A ring of 23 squares around 1/10 of a flux quantum

· · · · A B · ·
· · · · C D · ·
E F G H I J K L
M N O ○ P Q · ·
R S T U V W · ·

A flux f = 1/10 threads the hole ○, and the lettered unit squares are field-free, with Neumann walls. Bound the lowest eigenvalue λ₁ of the continuum magnetic Laplacian.

Bounds, including those on the difference between two levels, are rounded outwards (lower ones down, upper ones up). Gaps and that difference come from the printed bounds.

For an upper bound, let ψ have constant modulus, and let its phase change only across the strips from the hole to the outside: H and U of length 1; PQ of length 2; MNO of length 3. They add like resistors, to Σ1/length = 17/6, so λ₁ ≤ (π/5)²/(23×17/6) ≤ 0.00606.

From below, split ψ into its means on the squares and a remainder, which costs at least π². That gives 1/λ₁ ≤ 1/a + 1/π², where a is the lowest level of the squares' graph Laplacian, with the phase π/5 on TU. Less 0.0026, that matrix has these Gaussian pivots:

square | neighbours | diagonal | pivot
A | B C | 1.9974 | 1.997
B | A D | 1.9974 | 1.497
C | A D I | 2.9974 | 2.329
D | B C J | 2.9974 | 1.565
E | F M | 1.9974 | 1.997
F | E G N | 2.9974 | 2.497
G | F H O | 2.9974 | 2.597
H | G I | 1.9974 | 1.612
I | C H J P | 3.9974 | 2.738
J | D I K Q | 3.9974 | 2.677
K | J L | 1.9974 | 1.624
L | K | 0.9974 | 0.382
M | E N R | 2.9974 | 2.376
N | F M O S | 3.9974 | 2.867
O | G N T | 2.9974 | 1.937
P | I Q V | 2.9974 | 2.470
Q | J P W | 2.9974 | 1.704
R | M S | 1.9974 | 1.441
S | N R T | 2.9974 | 1.468
T | O S U | 2.9974 | 1.208
U | T V | 1.9974 | 1.170
V | P U W | 2.9974 | 1.403
W | Q V | 1.9974 | 6.1×10⁻⁵

All 23 are positive, so a > 0.0026 and λ₁ ≥ 0.00259. On Crouzeix–Raviart triangles of diameter h:

h | edges | Liu's bound | linear Ritz | gap/Ritz | time
1 | 153 | 0.00284 | 0.00366 | 22% | 20 ms
1/2 | 582 | 0.00304 | 0.00338 | 10% | 40 ms
1/4 | 2268 | 0.00313 | 0.00327 | 4.3% | 80 ms
1/8 | 8952 | 0.003176 | 0.003229 | 1.6% | 0.4 s

Given Liu's bound on a higher level, Lehmann–Goerisch with quartic elements encloses two.

f | graph bound | given | λ₁ | λ₂ | strips' bound
1/10 | 0.00259 | λ₃ ≥ 0.428 | 0.003201 to 0.003203 | 0.1352 to 0.1353 | 6π²/9775 ≤ 0.00606
1/5 | 0.0100 | λ₃ ≥ 0.429 | 0.01249 to 0.01250 | 0.1257 to 0.1258 | 24π²/9775 ≤ 0.0243
3/10 | 0.0220 | λ₃ ≥ 0.429 | 0.02691 to 0.02692 | 0.1110 to 0.1111 | 54π²/9775 ≤ 0.0546
2/5 | 0.0366 | λ₃ ≥ 0.43 | 0.04442 to 0.04443 | 0.09327 to 0.09329 | 96π²/9775 ≤ 0.0970
9/20 | 0.0437 | λ₃ ≥ 0.43 | 0.05262 to 0.05263 | 0.08499 to 0.08500 | 243π²/19550 ≤ 0.123
1/2 | 0.0472 | λ₃ ≥ 0.43 | 0.05668 to 0.05670 | 0.08089 to 0.08091 | 6π²/391 ≤ 0.152

At f = 1/2 they avoid crossing by 0.0241 to 0.0243, and the lower quartic state has these probabilities, in percent and uncertified:

   ·    ·    ·    ·  9.4  9.5    ·    ·
   ·    ·    ·    ·  8.1  8.8    ·    ·
 1.2  1.3  1.9  3.8  6.2  7.6  9.2 10.3
 1.0  0.9  0.8    ○  4.6  5.8    ·    ·
 0.9  0.6  0.1  0.6  2.9  4.5    ·    ·